The curvature of the energy in N for hard-core bosons on two triangles that share a side

The bonds ⟨ij⟩ are 1–2, 1–3, 2–3, 2–4, 3–4. N bosons, at most one to a site, have H = Σ [V nᵢnⱼ − t(bᵢ†bⱼ + bⱼ†bᵢ)]. With E(N) the lowest eigenvalue, is G = E(N + 1) + E(N − 1) − 2E(N) positive?
  (a) N = 2; t = 1 on 2–3 and 2 elsewhere; V = −4
  (b) N = 2; t = 1; V = −1

Bounds are rounded outwards (lower ones down, upper ones up). Percentages come from the rounded numbers as printed.

(a) Take N = 1. No off-diagonal element is positive, so by Perron–Frobenius some ground state is nonnegative and has every symmetry. Up to the site permutations (1 4) and (2 3), the amplitudes (with their weights) are ψ₁ on 1000 (2), ψ₂ on 0100 (2). The weight w counts the configurations that share an amplitude. H is symmetric for the squared norm Σ wψ², and ⟨H⟩ = Σ wψ(Hψ)/Σ wψ². On the amplitudes, H acts as
  (Hψ)₁ = −4ψ₂
  (Hψ)₂ = −4ψ₁ − ψ₂
For any positive ψ, the lowest level is a weighted average of the entry-by-entry ratios Hψ/ψ, as the overlap of ψ with that nonnegative ground state shows. So the least ratio is a lower bound (Barta), while ⟨H⟩ is an upper bound. ψ = (15, 17) gives Hψ = (−68, −77), with ratios of about −4.53, −4.53. The least gives E(1) ≥ −68/15 ≥ −4.5334, and ⟨H⟩ = (−2040 − 2618)/(450 + 578) = −2329/514 ≤ −4.5311.

Take N = 2. The amplitudes (with their weights) are ψ₁ on 1100 (4), ψ₂ on 1001 (1), ψ₃ on 0110 (1). Now
  (Hψ)₁ = −5ψ₁ − 2ψ₂ − 2ψ₃
  (Hψ)₂ = −8ψ₁
  (Hψ)₃ = −8ψ₁ − 4ψ₃
ψ = (25, 21, 36) gives Hψ = (−239, −200, −344), with ratios of about −9.56, −9.52, −9.56. The least gives E(2) ≥ −9.56, and ⟨H⟩ = (−23900 − 4200 − 12384)/(2500 + 441 + 1296) ≤ −9.5548.

Take N = 3. The amplitudes (with their weights) are ψ₁ on 1110 (2), ψ₂ on 1101 (2). Now
  (Hψ)₁ = −12ψ₁ − 4ψ₂
  (Hψ)₂ = −4ψ₁ − 9ψ₂
ψ = (13, 9) gives Hψ = (−192, −133), with ratios of about −14.77, −14.78. The least gives E(3) ≥ −133/9 ≥ −14.7778, and ⟨H⟩ = (−4992 − 2394)/(338 + 162) = −14.772.

Hence G ≥ −14.7778 − 4.5334 − 2·(−9.5548) = −0.2016 and G ≤ −14.772 − 4.5311 − 2·(−9.56) = −0.1831, a range of 9.6% of the uncertified numerical value −0.193. So G < 0, and N = 2 minimizes E − μN at no chemical potential μ.

(b) Take N = 1. Up to the site permutations (1 4) and (2 3), the amplitudes (with their weights) are ψ₁ on 1000 (2), ψ₂ on 0100 (2). Now
  (Hψ)₁ = −2ψ₂
  (Hψ)₂ = −2ψ₁ − ψ₂
ψ = (25, 32) gives Hψ = (−64, −82), with ratios of about −2.56, −2.56. The least gives E(1) ≥ −41/16 = −2.5625, and ⟨H⟩ = (−3200 − 5248)/(1250 + 2048) = −4224/1649 ≤ −2.5615.

Take N = 2. The amplitudes (with their weights) are ψ₁ on 1100 (4), ψ₂ on 1001 (1), ψ₃ on 0110 (1). Now
  (Hψ)₁ = −2ψ₁ − ψ₂ − ψ₃
  (Hψ)₂ = −4ψ₁
  (Hψ)₃ = −4ψ₁ − ψ₃
ψ = (24, 23, 30) gives Hψ = (−101, −96, −126), with ratios of about −4.21, −4.17, −4.2. The least gives E(2) ≥ −101/24 ≥ −4.2084, and ⟨H⟩ = (−9696 − 2208 − 3780)/(2304 + 529 + 900) ≤ −4.2014.

Take N = 3. The amplitudes (with their weights) are ψ₁ on 1110 (2), ψ₂ on 1101 (2). Now
  (Hψ)₁ = −3ψ₁ − 2ψ₂
  (Hψ)₂ = −2ψ₁ − 3ψ₂
ψ = (1, 1) gives Hψ = (−5, −5), and the ratios are all equal, so E(3) = −5.

Hence G ≥ −5 − 2.5625 − 2·(−4.2014) = 0.8403 and G ≤ −5 − 2.5615 − 2·(−4.2084) = 0.8553, a range of 1.8% of the numerical value 0.841. So G > 0, and at any chemical potential μ strictly between −1.6389 and −0.7986, E − μN is lower at N = 2 than at 1 or 3.